Barta's bound for the XXZ model on a cage of 12 corner-sharing triangles

For 18 spins 1/2, H = Σ (−SᵢˣSⱼˣ − SᵢʸSⱼʸ + 0.5 SᵢᶻSⱼᶻ) over 36 bonds: the path 1–2–…–18, 1–3, 1–15, 1–16, 2–6, 2–7, 3–5, 4–12, 4–17, 5–10, 6–10, 7–9, 8–14, 8–15, 9–11, 11–13, 12–17, 13–18, 14–18, 16–18. Bound the lowest energy E with total Sᶻ = 0, and the step from E to the lowest energy with Sᶻ = 1.

Bounds are rounded outwards (lower ones down, upper ones up) unless marked “about”, and the stars' minima are rounded down. Errors and the step's range come from the printed bounds.

Every exchange element is −1/2, though the graph has odd loops, so E ≥ min Hψ/ψ for any ψ > 0 on the 48,620 configurations with 9 spins down. If a counts antiparallel bonds, ψ = 1 has Hψ/ψ = 4.5 − 0.75a. As a is at most 24 and averages 36×2×9×9/(18×17) = 324/17, −13.5 ≤ E ≤ −9.794.

Take ψ = tᵃ with t = 1.16. Exchanging an antiparallel bond's spins adds −½t^(the change in a) to the diagonal energy. The worst configuration at each a:
a | configurations | down spins of the worst | Hψ/ψ
24 | 3480 | {1,4…8,11,13,16} | −1.5 − ½(12 + 12t⁻²) ≥ −11.959
22 | 8880 | {1,4,6,7,10,12,13,14,15} | −1 − ½(4t² + 12 + 6t⁻²) ≥ −11.921
20 | 13,420 | {4…8,12,13,15,16} | −0.5 − ½(10t² + 8 + 2t⁻²) ≥ −11.972
18 | 11,640 | {2,4,5,6,8,12,13,14,15} | −½(3t⁴ + 8t² + 5 + 2t⁻²) ≥ −11.342
16 | 7636 | {4…8,12,13,14,15} | 0.5 − ½(4t⁴ + 12t²) ≥ −11.195
14 | 2624 | {1,2,3,4,7,9,11,12,13} | 1 − ½(8t⁴ + 6t²) ≥ −10.280
12 | 776 | {1,2,3,5,6,10,11,12,13} | 1.5 − ½(9t⁴ + 2t² + 1) ≥ −8.494
10 | 152 | {2…6,10,11,12,13} | 2 − ½(8t⁴ + 2t²) ≥ −6.589
8 | 12 | {2…10} | 2.5 − ½(8t⁴) ≥ −4.743
So E ≥ −11.972. Raising t worsens the row a = 20, and lowering it a = 24. Numerically, those values of a hold 22% and 34% of the true state's weight.

For comparison, a star of d bonds with Sᶻ = m has its lowest level at −Δ/4 − ½√((d+1)²/4 + (Δ² − 1)m²) if |m| ≤ (d − 1)/2, where Δ = 0.5 is the zz coupling. Its polarized states, at Δd/4, lie higher. H is half the sum of the stars of 4 bonds around every site, with the minima −0.125 − ½√(2.5² − 0.75×0.5²), so E ≥ ½(−18×1.357) = −12.213.

The eigenvector certifies −11.06450 ≤ E ≤ −11.06449. Barta's and Rayleigh's bounds, each optimized, with parameters counted after symmetry and errors relative to that upper end:
  tᵃ (1 parameter, 0.1 s): −11.965 (8.1%) and −10.989 (0.68%)
  a factor per bond (5 parameters, 0.1 s): −11.896 (7.5%) and −10.989 (0.68%)
  + pairs at distance 2 (16 parameters, 0.4 s): −11.424 (3.2%) and −11.0582 (0.057%)
  + all pairs (22 parameters, 0.5 s): −11.239 (1.6%) and −11.0632 (0.012%)
Rayleigh's best t is about 1.252, and at its unrounded value Barta's bound is about −13.8.

With 8 spins down, such functions give [−11.132, −10.8619]. So by them alone the step lies between −11.132 + 11.0632 = −0.0688 and −10.8619 + 11.239 = 0.3771, which doesn't even show its sign. That sector's eigenvector certifies [−10.86543, −10.86542], and the two eigenvectors narrow the difference to [0.19906, 0.19908].